Smearing bounds for a quantum plasma of two species

Point charges Z fill space on a rigid background of charge density −3/(4πr_s³), with Coulomb forces, in Hartree units. We bound the ground-state energy per particle, ε, at r_s = 0.1, 0.3, 2 and 8.

Species | Fixed share | Z | Mass | Statistics
A | 0.8 | 1 | 1 | Bose
B | 0.2 | 5 | 3 | Bose

Bounds are rounded outwards (lower ones down, upper ones up), and each species' trial energy is rounded up. Gaps come from the printed numbers.

Following Lieb and Narnhofer, smear each charge over a radius R, with a share Q(y) of it within yR. By Newton's theorem that lowers the repulsion, and with the self-energies Z²α/R added the electrostatic energy is positive. Here α = (1 + ∫₀¹Q²/y² dy)/2. The background costs ZβR²/(2r_s³) more, with β = ∫₀¹y² dQ. The best R = r_s∛(Zα/β) bounds the potential energy by −cZ^(5/3)/r_s, where c = (3/2)∛(α²β).

(a) The density ∝ (1 − y)³/y² has Q = 4y − 6y² + 4y³ − y⁴, so Q²/y² = 16 − 48y + 68y² − 56y³ + 28y⁴ − 8y⁵ + y⁶. Then 2α = 1 + 16 − 24 + 68/3 − 14 + 28/5 − 4/3 + 1/7 = 638/105, and β = 4/3 − 3 + 12/5 − 2/3 = 1/15. So ∛(α/β) = 3.572 and c ≤ 1.2759.

(b) The density ∝ y(1 + 5y)(1 − y)² has Q = (35/9)y⁴ + (28/3)y⁵ − (70/3)y⁶ + (100/9)y⁷, so Q²/y² = (1225/81)y⁶ + (1960/27)y⁷ − (2548/27)y⁸ − (28280/81)y⁹ + (20300/27)y¹⁰ − (14000/27)y¹¹ + (10000/81)y¹². Then 2α = 1 + 175/81 + 245/27 − 2548/243 − 2828/81 + 20300/297 − 3500/81 + 10000/1053 = 51163/34749, and β = 70/27 + 20/3 − 35/2 + 700/81 = 65/162. So ∛(α/β) = 1.224 and c ≤ 0.9021.

(c) The density ∝ y(1 + y) has Q = (5/9)y⁴ + (4/9)y⁵, so Q²/y² = (25/81)y⁶ + (40/81)y⁷ + (16/81)y⁸. Then 2α = 1 + 25/567 + 5/81 + 16/729 = 5755/5103, and β = 10/27 + 20/63 = 130/189. So ∛(α/β) = 0.9359 and c ≤ 0.9038.

The uniform ball has α = β = 3/5 and c = 9/10, the best of these. Here ⟨Z^(5/3)⟩ = 0.8 + 0.2 × 14.620 = 3.7240, which one radius for all would raise to ∛(⟨Z²⟩²⟨Z⟩) = ∛(5.8² × 1.8) = 3.9268. The kinetic energy is dropped. From above, bosons take a Bogoliubov state or a bcc crystal of Gaussians. The species are either mixed but independent, or apart in neutral domains, and the table has each one's energy per particle.

r_s | 0.1 | 0.3 | 2 | 8
ε ≥, uniform balls of one radius | −35.35 | −11.79 | −1.768 | −0.4418
ε ≥, (a) | −47.52 | −15.84 | −2.376 | −0.5940
ε ≥, (b) | −33.60 | −11.20 | −1.680 | −0.4200
ε ≥, (c) | −33.66 | −11.22 | −1.683 | −0.4208
ε ≥, uniform balls with R ∝ ∛Z | −33.52 | −11.18 | −1.676 | −0.4190
A mixed | −1.64 (Bogoliubov) | −0.66 (Bogoliubov) | −0.122 (Bogoliubov) | −0.0417 (crystal)
B mixed | −62.17 (crystal) | −27.10 (crystal) | −4.872 (crystal) | −1.2820 (crystal)
ε ≤, mixed | −13.74 | −5.94 | −1.072 | −0.2897
A apart | −2.03 (Bogoliubov) | −0.82 (Bogoliubov) | −0.157 (Bogoliubov) | −0.0469 (crystal)
B apart | −69.78 (crystal) | −31.85 (crystal) | −5.864 (crystal) | −1.5517 (crystal)
ε ≤, apart | −15.58 | −7.02 | −1.298 | −0.3478
best gap/(0.9⟨Z^(5/3)⟩/r_s) | 54% | 37% | 23% | 17%